Closing an energy window from both sides: 10 electrons in 7 orbitals of the anion [NH-]C=O with its N–C bond stretched to 2.65 Å

The anion CH₂NO⁻ (SMILES [NH-]C=O), with its N–C bond stretched from 1.30 to 2.65 Å. It lies in the xy plane. Bond lengths in Å: C–O 1.25. We keep 10 electrons in 7 localized RHF/cc-pVDZ orbitals, and freeze the other 14. Filled in the mean field: 1 = s(N), 2 = πz(C–O), 3 = p(O), 4 = σ(N–C), 5 = pz(N). Empty: 6 = σ*(N–C), 7 = πz*(C–O).

H = Σ h_pq E_pq + ½ Σ (pq|rs)(E_pq E_rs − δ_qr E_ps), where E_pq = a_p†a_q + b_p†b_q, and a and b annihilate up and down electrons. Our bounds are for this finite model, defined by these rounded integrals, with h_pq = h_qp, (pq|rs) = (qp|rs) = (rs|pq) and all others zero. Repulsion integrals under 4 were replaced by their mean field. All energies are in millihartree.
h11 = −3564, h22 = −3284, h33 = −3324, h44 = −3115, h55 = −3119, h66 = −3229, h77 = −2894, h13 = −18, h14 = −59, h16 = −129, h25 = 7, h27 = 165, h34 = 75, h36 = −18, h46 = −74, h57 = 13
(11|11) = 747, (11|22) = 155, (11|33) = 152, (11|44) = 284, (11|55) = 624, (11|66) = 594, (11|77) = 184, (22|22) = 595, (22|33) = 589, (22|44) = 333, (22|55) = 155, (22|66) = 206, (22|77) = 500, (33|33) = 736, (33|44) = 292, (33|55) = 153, (33|66) = 201, (33|77) = 460, (44|44) = 564, (44|55) = 273, (44|66) = 349, (44|77) = 454, (55|55) = 652, (55|66) = 558, (55|77) = 181, (66|66) = 605, (66|77) = 248, (77|77) = 558
(14|14) = 12, (15|15) = 106, (16|16) = 96, (23|23) = 28, (24|24) = 14, (27|27) = 139, (34|34) = 4, (36|36) = 18, (37|37) = 12, (45|45) = 4, (46|46) = 87, (47|47) = 54, (56|56) = 29, (67|67) = 8
(11|16) = −5, (11|27) = 22, (11|34) = 20, (11|36) = 54, (11|46) = 118, (11|57) = −18, (22|16) = 16, (22|25) = −4, (22|27) = −109, (22|34) = −19, (22|36) = −52, (22|46) = −67, (22|57) = 9, (33|16) = 14, (33|25) = −5, (33|27) = −152, (33|34) = −20, (33|36) = −75, (33|46) = −52, (33|57) = 8, (44|13) = 6, (44|14) = 10, (44|16) = 36, (44|27) = 88, (44|34) = −5, (44|36) = 7, (44|46) = −103, (44|57) = 6, (55|16) = 4, (55|27) = 20, (55|34) = 18, (55|36) = 50, (55|46) = 109, (55|57) = −20, (66|14) = 5, (66|16) = 18, (66|27) = 30, (66|34) = 16, (66|36) = 49, (66|46) = 90, (66|57) = −14, (77|13) = 4, (77|16) = 22, (77|27) = 20, (77|34) = −15, (77|36) = −29, (77|46) = −103, (77|57) = 10
(13|14) = 4, (13|16) = 12, (14|16) = 32, (15|17) = −5, (15|47) = 5, (15|56) = 6, (16|27) = 4, (16|46) = −4, (23|37) = −16, (23|67) = 4, (24|26) = −4, (24|47) = 26, (24|67) = −9, (25|27) = 4, (26|47) = −8, (27|36) = 28, (27|46) = −26, (34|36) = 4, (34|46) = 10, (35|56) = 4, (36|46) = 18, (45|47) = 4, (45|56) = 10, (46|57) = −8, (47|67) = −19

We want a narrow window on the energy E of the lowest singlet. Is the lower bound or the trial state more at fault? The variational 2-RDM (two-electron reduced density matrix) lower bound, or bootstrap, is a semidefinite program. Its unknowns are the one- and two-body moments (expectation values), and it minimizes ⟨H⟩ under conditions that the true state meets. The moments that it finds, the minimizer, need not be those of any state. They can be taken real, and averaged over spin rotations and the changes of orbitals' signs that leave H unchanged. We start with the sum rules ⟨N⟩ = 10, ⟨E_pq N⟩ = 10⟨E_pq⟩ and ⟨S²⟩ = 0, and with ⟨O†O⟩ ≥ 0 for every O that removes two electrons (the P condition), adds two (Q) or moves one (G). At each step we try further conditions, going on to larger ones, up to a limit, if none gains much. We shortlist them by their results, and from that list keep the cheapest that gains at least three quarters as much as the best. We then try some larger trial states, and take the smallest that would gain more than that condition did. As if full CI were out of reach, we allow at most 166 coefficients.

For orbital 1, say, α1 = a1†a1, β1 = b1†b1, α1′ = 1 − α1, n1 = E11, m1 = 2 − n1, S1 is its spin, and z1, s1 and d1 project on zero, single and double occupation. A configuration lists the number of electrons in each orbital. The upper bound comes from a cheap configuration-interaction (CI) trial state, here CI in the configurations 2222200, 2022202, 0222220, 2220220, 2222020 and 2220202, at −17856.379. Its main configurations, with their weights rounded down, are 2222200 95.0%, 2022202 2.1%, 2222020 1.1%, 0222220 0.75%, 2220220 0.52%, 2220202 0.37%. We start from the minimizer's likeliest configuration, and add others, now and later, in order of their gains in perturbation theory. Numbers are computed in floating point unless they are called proved. Proved bounds are rounded outwards. Unproved energies and gains can be off by 1 in their last digit, as we round them so that they add up. Working uses the printed numbers, an expectation value given without working uses the unrounded moments, and a 0 may be a small number rounded.

Step 1. P, Q and G give −17888.600, which leaves a gap of 32.221. We show a few of the moments, rounded, in units of 10⁻⁴. We mostly pick ones that differ a lot from the trial state's, or that a test below depends on.
moment | meaning | trial state | minimizer
m4 | holes in σ(N–C) | 180 | 1381
n6 | electrons in σ*(N–C) | 490 | 2194
z4 | σ(N–C) empty | 90 | 422
m4m5 | holes in σ(N–C) times holes in pz(N) | 0 | 1096
S4·S7 | spin correlation of σ(N–C) and πz*(C–O) | 0 | 191
E64 | an electron from σ(N–C) to σ*(N–C) | 0 | 1528
E54² | a pair from σ(N–C) to pz(N) | 157 | 320
Against the trial state, the minimizer changes the terms of H that move no electrons by +57.59. Among the others, it saves most on moving an electron from σ(N–C) to σ*(N–C) (−27.45), then a pair from σ(N–C) to σ*(N–C) (−16.15), then an electron from πz(C–O) to πz*(C–O) (−10.27).
With K = n6 + n7 electrons excited, ⟨K(K − 1)⟩/⟨K⟩ would be 1 for double excitations alone. It is 1.00 in the trial state and 1.53 in the minimizer, whose excitations come in larger bunches.

Erdahl's T1 condition is ⟨O†O + OO†⟩ ≥ 0 for any sum O of products of three annihilators. The three-body terms cancel. T2 is like T1, but for products of a creator followed by two annihilators. The negative eigenvalues of the whole T1 matrix, over spin orbitals, add up to −2516 in those units, with most weight on products of the orbitals 566 (16%), 247 (15%), 467 (11%) and 477 (8%). Those of T2 add up to −18713, led by 4†56 (5%), 6†47 (5%), 6†27 (4%) and 4†46 (4%).

To find the numbered tests, we scan thousands of simple inequalities at the minimizer, and pick a few that it breaks, favouring short ones with a large estimated gain.

(1) The spin of πz*(C–O) can couple to σ(N–C) only while that holds one electron, and S4·S7 is −¾ in a singlet and ¼ in a triplet. So S4·S7 ≤ ¼ s4.
⟨¼ s4 − S4·S7⟩ = ¼(537) − 191 ≈ −57, which is impossible. The trial state gives 0.

(2) An orbital that is empty or doubly occupied acts as a spin ½ (Anderson's pseudospin), which adding a pair flips. W = ¼[(n4 − 1)(n5 − 1) + (E45² + E54²)] is a product of the pseudospins of σ(N–C) and pz(N). It is ¼ or −¾ if neither is singly occupied, and otherwise 0. So W ≤ ¼(1 − s5).
⟨¼(1 − s5) − W⟩ = ⟨¼ m4 + ½ z5 − ¼ m4m5 − ½ E54²⟩ = ¼(1381) + ½(99) − ¼(1096) − ½(320) ≈ −39, which is impossible. The trial state gives 25.2. Mixing in 39/64.2 ≈ 61% of the trial state would repair it, so alone it can close at most that much of the gap.

T2′ extends T2 by letting each of its two squares add its own single annihilators, on any of the same orbitals, to O. Braces limit O to some orbitals. Three sets in braces give the orbitals for each of O's three factors. Doublet or quartet limits O to that spin. We can ask that a few orbitals have a positive reduced density matrix, with only the electron numbers and spins that the other orbitals can complete. Its higher moments are new unknowns, shared with any other condition on those orbitals.
A condition's cost is its number of Lagrange multipliers: one for an equation or inequality, and r(r + 1)/2 for each spin block with r rows, which makes 3724 for P, Q and G. Its least eigenvalue is that of its matrix at the current minimizer, in the moments' units, with a row for each distinct product of operators. Its gain is the rise in the bound when we add it and solve again. A density matrix has a row for each allowed state. Higher moments are chosen to make the least eigenvalue as large as possible, even where kept conditions share them.
To search for good orbitals for a type of condition, we estimate the gains of many choices, solve with up to three of the most promising, and list the best. Other candidates may just take the orbitals of a numbered test. In all we solve with 14 conditions, and list 8.
condition | cost | least eigenvalue | gain
(2) alone | 1 | – | 0.069
(1) alone | 1 | – | 0.280
density matrix of {4,7} | 15 | −28 | 0.280
(2) for every choice of orbitals | 42 | – | 0.069
density matrix of {4,5,6} | 91 | −23 | 4.524
quartet T2 on {3,4,5,6} | 300 | −183 | 2.422
quartet T2 on {2,3,4,5,6,7}†{4,6,7}{5,6,7} | 666 | −199 | 3.997
T2′ on {3,4,7}†{4,6,7}{4,6,7} | 675 | −253 | 1.710
We keep the density matrix of {4,5,6}, and the gap falls to 27.697.

We can also lower the upper bound. The trial state has 6 coefficients, one for each spin-adapted configuration, and we try some with more.
trial state | coefficients | fall in energy
the same CI with 2112211, 2121211, 2211220 and 2122201 added | 12 | 6.149
CISD (up to two electrons moved from 2222200) | 66 | 10.321
CI with at most two singly occupied orbitals | 126 | 6.099
CISDT (up to three electrons moved from 2222200) | 146 | 12.259
We move to the same CI with 2112211, 2121211, 2211220 and 2122201 added, at −17862.528, and the gap falls to 21.548.

Step 2.
moment | meaning | trial state | minimizer
n6 | electrons in σ*(N–C) | 546 | 1720
m2n7 | holes in πz(C–O) times electrons in πz*(C–O) | 970 | 1334
S5·S7 | spin correlation of pz(N) and πz*(C–O) | 0 | −342
E64 | an electron from σ(N–C) to σ*(N–C) | 27 | 1366
E74² | a pair from σ(N–C) to πz*(C–O) | −1149 | −1894
⟨K(K − 1)⟩/⟨K⟩ is 1.49, against 0.98 in the trial state.

The negative eigenvalues of T1 add up to −1569, led by 566 (14%), 247 (14%), 466 (12%) and 277 (10%). Those of T2 add up to −14506, led by 6†27 (4%), 2†46 (4%), 4†46 (4%) and 6†47 (4%).

(3) This tests the amplitude for moving a pair from σ(N–C) to πz*(C–O) with the T1 operators u = a2a7b7, v = a4a6b7 and w = a2a4b4, writing (u,v) for ⟨u†v + vu†⟩.
(u,u) = ⟨α2α7β7 + α2′α7′β7′⟩ = ⟨½ m2 + d7 − ½ m2n7⟩ = ½(697) + 375 − ½(1334) = 56.5
(v,v) = ⟨α4α6β7 + α4′α6′β7′⟩ = ⟨½ m4 − ¼ m4n6 − ¼ m4n7 + ¼ n6n7 + ⅓ S4·S6 − ⅓ S4·S7 − ⅓ S6·S7⟩ = ½(969) − ¼(1580) − ¼(1128) + ¼(1329) + ⅓(−226) − ⅓(120) − ⅓(−138) ≈ 70
(w,w) = ⟨α2α4β4 + α2′α4′β4′⟩ = ⟨1 − ½ m2 − m4 + z4 + ½ m2m4⟩ = 10000 − ½(697) − 969 + 279 + ½(441) = 9182
(u,v) = ⟨a2†a7†a6a4⟩ = ⟨⅙ E24E76 − ⅙ E74E26⟩ = ⅙(35) − ⅙(27) ≈ 1.3
(u,w) = ⟨a7†b7†b4a4⟩ = ⟨½ E74²⟩ = ½(−1894) = −947
(v,w) = ⟨−a6†b7†b4a2⟩ = ⟨−⅓ E62E74 − ⅙ E72E64⟩ = −⅓(731) − ⅙(1236) ≈ −450
For O = 9u + 4v + w, (O,O) = 81(56.5) + 16(70) + 9182 + 72(1.3) + 18(−947) + 8(−450) ≈ −5674, which is impossible. The trial state gives 1569.

We solve with 10 conditions, and list 6.
condition | cost | least eigenvalue | gain
T1 on {2,4}{4,7}{4,6,7} | 101 | −80 | 0.930
doublet T1 on {2,6}{4,7}{3,4,6,7} | 253 | −105 | 1.690
density matrices of {2,4,6}, {2,4,7}, {2,6,7} and {4,6,7} | 364 | −16 | 3.638
density matrix of {2,4,6,7} | 507 | −12 | 5.368
quartet T2 on {2,3,4,5,6,7}†{4,6,7}{5,6,7} | 666 | −93 | 1.315
T2′ on {3,4,5,7}†{6,7}{4,6,7} | 981 | −138 | 1.638
We keep the density matrix of {2,4,6,7}, and the gap falls to 16.180.

trial state | coefficients | fall in energy
the same CI with 2221210 and 2221111 added | 15 | 2.089
the same CI with 2221210, 2221111, 0022222 and 2120221 added | 17 | 2.864
the same CI with 2221210, 2221111, 0022222, 2120221, 2020222, 2012212, 2022022 and 1221220 added | 21 | 4.431
multireference CISD (up to two electrons moved from 2222200, 2022202 or 2222020) | 131 | 6.744
We move to multireference CISD (up to two electrons moved from 2222200, 2022202 or 2222020), at −17869.272, and the gap falls to 9.436.

Step 3.
moment | meaning | trial state | minimizer
m5 | holes in pz(N) | 345 | 791
n6 | electrons in σ*(N–C) | 903 | 1681
S5·S7 | spin correlation of pz(N) and πz*(C–O) | −76 | −292
E64 | an electron from σ(N–C) to σ*(N–C) | 1216 | 1276
E72 | an electron from πz(C–O) to πz*(C–O) | 568 | 555
Against the trial state, the minimizer changes the terms of H that move no electrons by +20.93. Among the others, it saves most on moving an electron from σ(N–C) to σ*(N–C) (−8.28), then an electron from πz(C–O) to πz*(C–O) (−3.44), then an electron from p(O) to σ*(N–C) (−3.16).
⟨K(K − 1)⟩/⟨K⟩ is 1.17, against 0.97 in the trial state.

The negative eigenvalues of T1 add up to −401, led by 566 (30%), 377 (14%), 247 (14%) and 467 (8%). Those of T2 add up to −5076, led by 3†56 (6%), 5†37 (5%), 4†56 (4%) and 5†56 (2%).

We solve with 10 conditions, and list 5.
condition | cost | least eigenvalue | gain
density matrices of {2,4,6}, {2,4,7}, {2,6,7} and {4,6,7} | 364 | 0.10 | 0.000
density matrices of {1,4,6}, {3,4,5}, {3,4,6} and {3,5,7} | 364 | −3.3 | 0.253
density matrix of {3,4,5,6} | 507 | −4.6 | 2.360
doublet T1 on {2,4,7}{2,4,6,7}{3,4,5,6,7} | 1275 | −45 | 0.295
quartet T2 on {3,4,5,6,7} | 1275 | −93 | 1.418
The last addition has cut the gain of the density matrices of {2,4,6}, {2,4,7}, {2,6,7} and {4,6,7} from 3.638 to 0.000. We keep the density matrix of {3,4,5,6}, and the gap falls to 7.076.

trial state | coefficients | fall in energy
the same CI with 2120221, 2210212 and 2102221 added | 134 | 0.724
the same CI with 2120221, 2210212, 2102221, 2111221, 0220222, 0122221, 2111122 and 0221212 added | 141 | 0.836
The condition gained more, so the trial state stays.

Step 4.
moment | meaning | trial state | minimizer
m5 | holes in pz(N) | 345 | 707
n6 | electrons in σ*(N–C) | 903 | 1524
m2n7 | holes in πz(C–O) times electrons in πz*(C–O) | 1101 | 1175
S5·S7 | spin correlation of pz(N) and πz*(C–O) | −76 | −224
E64 | an electron from σ(N–C) to σ*(N–C) | 1216 | 1273
⟨K(K − 1)⟩/⟨K⟩ is 1.16, against 0.97 in the trial state.

The negative eigenvalues of T1 add up to −251, led by 566 (28%), 377 (21%), 277 (9%) and 247 (9%). Those of T2 add up to −3743, led by 5†37 (4%), 5†27 (3%), 5†47 (3%) and 4†27 (3%).

(4) An odd number of electrons in πz(C–O), pz(N) and πz*(C–O) leaves a net spin. With Y = m2 − m5 − n7 + 1 and T = S2 + S5 + S7, Y + 2Tz is odd, so its square is at least 1, and averaging over rotations gives 3Y² + 4T² ≥ 3.
⟨Y²⟩ = ⟨1 + 3 m2 − m5 − n7 + 2 z2 + 2 z5 + 2 d7 − 2 m2m5 − 2 m2n7 + 2 m5n7⟩ = 10000 + 3(645) − 707 − 1122 + 2(254) + 2(119) + 2(342) − 2(63) − 2(1175) + 2(316) = 9692
⟨T²⟩ = ⟨¾ s2 + ¾ s5 + ¾ s7 + 2 S2·S5 + 2 S2·S7 + 2 S5·S7⟩ = ¾(138) + ¾(470) + ¾(437) + 2(−19) + 2(−57) + 2(−224) ≈ 184
⟨3Y² + 4T² − 3⟩ = 3(9692) + 4(184) − 30000 = −188, which is impossible. The trial state gives 235.

We solve with 28 conditions, and list 9. From a long list like this one we also drop some at random, but never the best of all.
condition | cost | least eigenvalue | gain
density matrix of {2,5,7} | 91 | −0.95 | 0.083
(4) for every choice of orbitals | 105 | – | 0.017
density matrix of {4,5,6,7} | 507 | −2.2 | 1.210
quartet T2 on {3,4,5,6,7} | 1275 | −31 | 0.262
T2′ on {1,3,4,6}†{1,4}{1,3,6} | 1588 | −15 | 0.081
doublet T1 on {2,4,5,6,7}{2,4,5,6,7}{1,3,4,5,6,7} | 4095 | −25 | 0.137
quartet T2 on {1,3,4,5,6,7} | 4095 | −38 | 0.746
quartet T2 on {1,3,4,5,6}†{1,3,4,5,6,7}{2,3,4,5,6,7} | 5565 | −30 | 0.821
all of T1 | 6958 | −45 | 0.466
We keep the density matrix of {4,5,6,7}, and the gap falls to 5.866.

trial state | coefficients | fall in energy
the same CI with 2120221, 2210212 and 2102221 added | 134 | 0.724
the same CI with 2120221, 2210212, 2102221, 2111221, 0220222, 0122221, 2111122 and 0221212 added | 141 | 0.836
The condition gained more, so the trial state stays.

We stop here, at our limit of four steps.

These four additions cost 1612. Leaving out each addition in turn would lose 0.000, 4.054, 2.658 and 1.210. So the density matrix of {4,5,6} could now be dropped. For comparison, with the last trial state, P, Q and G would leave 12.920 with all of T1 at a cost of 6958, or 2.234 with all of T2′ at a cost of 74781.

For the conditions that we kept, the Lagrange multipliers write H as a constant plus terms with nonnegative expectation values (a sum-of-squares certificate, too long to print). Rounding them and the trial state, checking in exact arithmetic and rounding the result outwards proves −17875.138 ≤ E ≤ −17869.272.
Evaluating the certificate in the trial state shows where the remaining gap is, rounded so as to add up: 0.060 in P, 0.982 in Q, 2.394 in G, 0.599 in the density matrix of {2,4,6,7}, 0.355 in the density matrix of {3,4,5,6} and 1.476 in the density matrix of {4,5,6,7}. The other condition has under 0.001. Full CI, which is affordable here, gives −17870.149, so 0.877 of the gap is the trial state's own error.